One biased qubit and two modes with transverse and longitudinal coupling

With Pauli matrices X, Y, Z and untruncated oscillators a and b, in units of a's quantum,
H = 0.25X + Z + a†a + 2b†b + 0.8X(a + a†) + Z(b + b†).
Bound the ground energy E from below, by sums of squares and by constraints on the ground state's moments.

Bounds are rounded outwards (lower ones down, upper ones up). Gaps and percentages come from the printed numbers, unless stated otherwise.

H is real. A Ritz state with up to 8 quanta gives E ≤ −1.70970119, which is S ≈ 0.679 below the uncoupled level at −1.031. Dropping the squares A†A with A = 0.8X + a and 2A†A with A = 0.5Z + b leaves −1.14 + 0.25X + Z, so E ≥ −2.1708, a gap of 0.68 S.

Any other squares A†A may be dropped too, if what remains acts on the qubit alone. Letting A combine a, a†, b, b† and qubit operators of the same symmetry gives −1.8204, closing 76% of that gap. Further terms in A, the best pair first, with the runners-up in brackets:
iYa and iYa†: −1.7458, 92% closed (in their place, the pair with iYb would reach about −1.7458 and that with Xb −1.7744).
Zb and Zb†: −1.7260, 96% closed (in their place, the pair with Xa would reach about −1.7305 and that with Za −1.7334).
Xa and Xa†: −1.7134, 99% closed (in their place, the pair with Za would reach about −1.7224 and that with iYb −1.7256).

Pruned and rounded, such a certificate is H = R + Σ Qᵢⱼvᵢ†vⱼ, with Q positive semidefinite and given by its lower triangle:
v = (1, X, Z, b, b†, iYa, iYa†, Zb, Zb†),
Q = [0.541; 0.125, 0.043; 0.444, 0.067, 0.924; −0.193, −0.037, 0.483, 1.361; 0.172, 0.037, 0.218, 0.011, 0.069; 0.188, −0.056, 0.569, 0.074, 0.102, 0.894; 0.188, 0.056, 0.231, 0.102, 0.074, 0, 0.106; 0.151, 0.043, −0.136, −0.056, −0.015, −0.076, 0.004, 0.511; 0.148, 0.043, 0.157, 0.015, 0.056, −0.004, 0.076, −0.011, 0.059].
Expanding reproduces H's terms with oscillators, for example:
Xa: 0.569 + 0.231 = 0.8
Zb: 0.151 + 0.148 + 0.483 + 0.218 = 1
a†a: 0.894 + 0.106 = 1
b†b: 1.361 + 0.069 + 0.511 + 0.059 = 2
b: −0.193 + 0.172 − 0.136 + 0.157 = 0
iYa: 0.188 − 0.188 = 0
Za: 0.056 − 0.056 = 0
Xb: −0.037 + 0.037 = 0
iYb: −0.043 + 0.043 = 0
b²: 0.011 − 0.011 = 0
What remains is R = −1.742, so E ≥ −1.742. This short version closes 93% of the first gap.

Allowing every A that is linear in the oscillators is the same as minimizing ⟨H⟩ over moments of degree 2 with all ⟨A†A⟩ ≥ 0, and gives −1.7121. An eigenstate also has ⟨[H, O]⟩ = 0, which that optimum violates. Of the most violated cases, these four gain most, with shares from unrounded bounds:
[H, Zb] = −1 − 0.5iYb − 2Zb − 1.6i(Yab + Ya†b) has the mean 0.014. Imposed alone, it closes 2.5% of what is left.
[H, iYa] = −0.8Z + 2Xa − iYa − 0.5Za − 1.6(Za² + Za†a) + 2(Xab + Xb†a) has the mean 0.015. Imposed alone, it closes under 1% of what is left.
[H, Xb] = iY − 2Xb + 2iYb + 2i(Yb² + Yb†b) has the mean −0.0093. Imposed alone, it closes under 1% of what is left.
[H, Za] = −0.8iY − 0.5iYa − Za − 1.6i(Ya² + Ya†a) has the mean 0.0049. Imposed alone, it closes under 1% of what is left.
A ground state has ⟨O†[H, O]⟩ ≥ 0 as well, since O cannot lower its energy. The cases that limit the fourth moments are
O = a²: ⟨1.6Xa†²a + 2a†²a²⟩ ≤ 0.
O = ab: ⟨Za†b†a + 0.8Xa†b†b + 3a†b†ab⟩ ≤ 0.
O = b²: ⟨2Zb†²b + 4b†²b²⟩ ≤ 0.

In the table O runs over the products whose commutator fits the degree, and ⟨Oᵢ†[H, Oⱼ]⟩ is a positive matrix.
constraints | moments | lower bound | gap/S | time
degree 2: squares | 32 | −1.7121 | 0.0035 | 9 ms
and [H, O] | 32 | −1.7112 | 0.0022 | 10 ms
and O†[H, O] | 32 | −1.7112 | 0.0022 | 10 ms
degree 4: squares alone | 145 | −1.7121 | 0.0035 | 50 ms
and O†[H, O] for O = a², ab, b² | 145 | −1.709784 | 1.2e-4 | 40 ms
and [H, O] | 145 | −1.709736 | 5.1e-5 | 50 ms
and O†[H, O] | 145 | −1.70970127 | 1.2e-7 | 70 ms
Squares of degree 4 alone gain nothing, as their quartic terms cannot cancel. The solver's residuals are bounded with the ground state's ‖aᵏψ‖ ≤ 0.8ᵏ and ‖bᵏψ‖ ≤ 0.5ᵏ, which follow from taking those powers for O. Maximizing ⟨H⟩ under the last row's constraints gives E ≤ −1.7096957 with no trial state.

With ⟨H⟩ held below the Ritz bound, the sixth row encloses these moments of the equal mixture of ground states:
moment | first row's optimum (uncertified) | proved
⟨X⟩ | −0.296 | [−0.2986, −0.2984]
⟨Z⟩ | −0.853 | [−0.8572, −0.8570]
⟨Xa⟩ | −0.295 | [−0.2888, −0.2885]
⟨Zb⟩ | −0.418 | [−0.4175, −0.4174]
⟨a²⟩ | 0.236 | [0.2308, 0.2310]
⟨a†a⟩ | 0.134 | [0.1294, 0.1296]
⟨b†b⟩ | 0.194 | [0.1946, 0.1948]